O(6) quantum rotors on the rectangular lattice

Each site of the infinite rectangular lattice has a unit vector n with 6 components, whose squared angular momentum L² has levels l(l + 4). A site has 2 horizontal bonds and 2 vertical bonds.
H = ½ Σ L_i² − 12 Σ_horizontal n_i·n_j − 36 Σ_vertical n_i·n_j.
Bound the ground-state energy per site, e.

Bounds are rounded outwards (lower ones down, upper ones up). Gaps come from the printed bounds.

Write the coupling as −48n·γn, where the matrix γ has 1/8 on horizontal bonds and 3/8 on vertical bonds. Then −1 ≤ γ ≤ 1, and dropping L² gives e ≥ −48. Next give each bond the share |γ_ij| of its ends' kinetic energy. Its ground state is rotation invariant, and there it is |γ_ij| times the pendulum L² − 96 cos θ, with cos θ = n_i·n_j, which is tridiagonal on the zonal harmonics C_l, since cos θ C_l = ((l + 4)C_(l+1) + l C_(l−1))/(2l + 4). Its off-diagonal entries are negative, so putting any positive numbers in place of the C_l bounds it by the least ratio of a row's value to its C_l. Successive ratios C_l/C_(l−1) = 0.68, 0.586, 0.506, 0.439, 0.383, 0.337, 0.31, 0.37, 1, 1, … give at least −65.44. The shares add up to ½ per site, so e ≥ −32.720.

Completing a square gives L_i² ≥ div F_i − F_i² for any tangent field F_i. For a matrix B = b(γ), let F_i be the part of (Bn)_i tangent to the sphere, and s = n_i·(Bn)_i. Then L_i² ≥ 5(B_ii − s) + s² − (Bn)_i², and s² − 5s ≥ −25/4. What is left of H is a quadratic form in unit vectors, which its extreme eigenvalue bounds, so
e ≥ (5/2) tr b − 25/8 − ½ max(b² + 96γ),
with the trace taken per site and the maximum over −1 ≤ γ ≤ 1. Closed walks, with steps u = 1/8 and v = 3/8, give tr γ² = 2u² + 2v² = 5/16, tr γ⁴ = 6u⁴ + 24u²v² + 6v⁴ = 177/1024 and tr γ⁶ = 20u⁶ + 180u⁴v² + 180u²v⁴ + 20v⁶ ≈ 0.117, while tr γ = tr γ³ = tr γ⁵ = 0.
b = 7.64 − 6.28γ has tr b = 7.64 and b² + 96γ = 58.3696 + 0.0416γ + 39.4384γ² ≤ 97.85, so e ≥ −32.950.
b = 9.64 − 6.04γ − 2.86γ² has tr b = 8.74625 and b² + 96γ = 92.9296 − 20.4512γ − 18.6592γ² + 34.5488γ³ + 8.1796γ⁴ ≤ 96.548, so e ≥ −29.534.
b = 9.81 − 4.9γ − 2.63γ² − 1.78γ³ has tr b ≈ 8.98813 and b² + 96γ = 96.2361 − 0.138γ − 27.5906γ² − 9.1496γ³ + 24.3609γ⁴ + 9.3628γ⁵ + 3.1684γ⁶ ≤ 96.25, so e ≥ −28.780.
The spherical model's b = √(96 − 96γ) has tr b ≥ 9.2887 by Gauss quadrature, so e ≥ −27.904, which is the spin-wave energy less 25/8.

From above, independent rotors with |ψ|² = exp(κ cos θ) have ⟨cos θ⟩ = m(κ) = I₃(κ)/I₂(κ) and energy (5/8)κm − 48m². At κ = 17, m = 0.85982 and e ≤ −26.350. If |ψ|² is the distribution of the directions of correlated Gaussian vectors, the bound is only −24.770.

The table collects the lower bounds, by the degree of b. Gaps to −26.350 are relative to the best trial state's zero-point energy, −26.350 + 48 = 21.650.
method | e ≥ | gap | seconds
single bonds | −32.720 | 29% | –
degree 1 | −32.950 | 30% | 0.006
degree 2 | −29.534 | 15% | 0.01
degree 3 | −28.780 | 11% | 0.01
degree 5 | −28.170 | 8.4% | 0.03
degree 8 | −27.991 | 7.6% | 0.1
square root | −27.904 | 7.2% | 0.1
So −27.904 ≤ e ≤ −26.350. Second-order perturbation theory gives −(144 + 1296)/30 ≈ −48.000, below the proved floor. Spin waves give −48 + 5/2 × 9.289 ≈ −24.78, above a trial state.
The structure factor S(k) averages to n² = 1 over the zone. For k ≠ 0, reflection positivity caps each component's susceptibility at 1/ε, with ε = 96(1 − γ(k)), and its double commutator with H is 5/6. So S(k) ≤ ½√(30/ε), whose average is at most ½√30 × 0.138. The rest, at least 0.62, must sit at k = 0, which proves long-range order.

With N components, the coupling scaled as N(N − 1), and the better lower bound's gap relative to the size of the upper bound:
N | factor | e ≥ (bonds) | e ≥ (square root) | e ≤ | state | gap
2 | 1/15 | −2.340 | −2.126 | −1.996 | product | 6.5%
3 | 0.2 | −6.77 | −5.95 | −5.60 | product | 6.3%
5 | 2/3 | −21.95 | −18.84 | −17.77 | product | 6.0%
9 | 2.4 | −77.74 | −65.64 | −62.04 | product | 5.8%
16 | 8 | −256.92 | −215.09 | −206.18 | Gaussian | 4.3%
32 | 496/15 | −1056.10 | −879.42 | −861.28 | Gaussian | 2.1%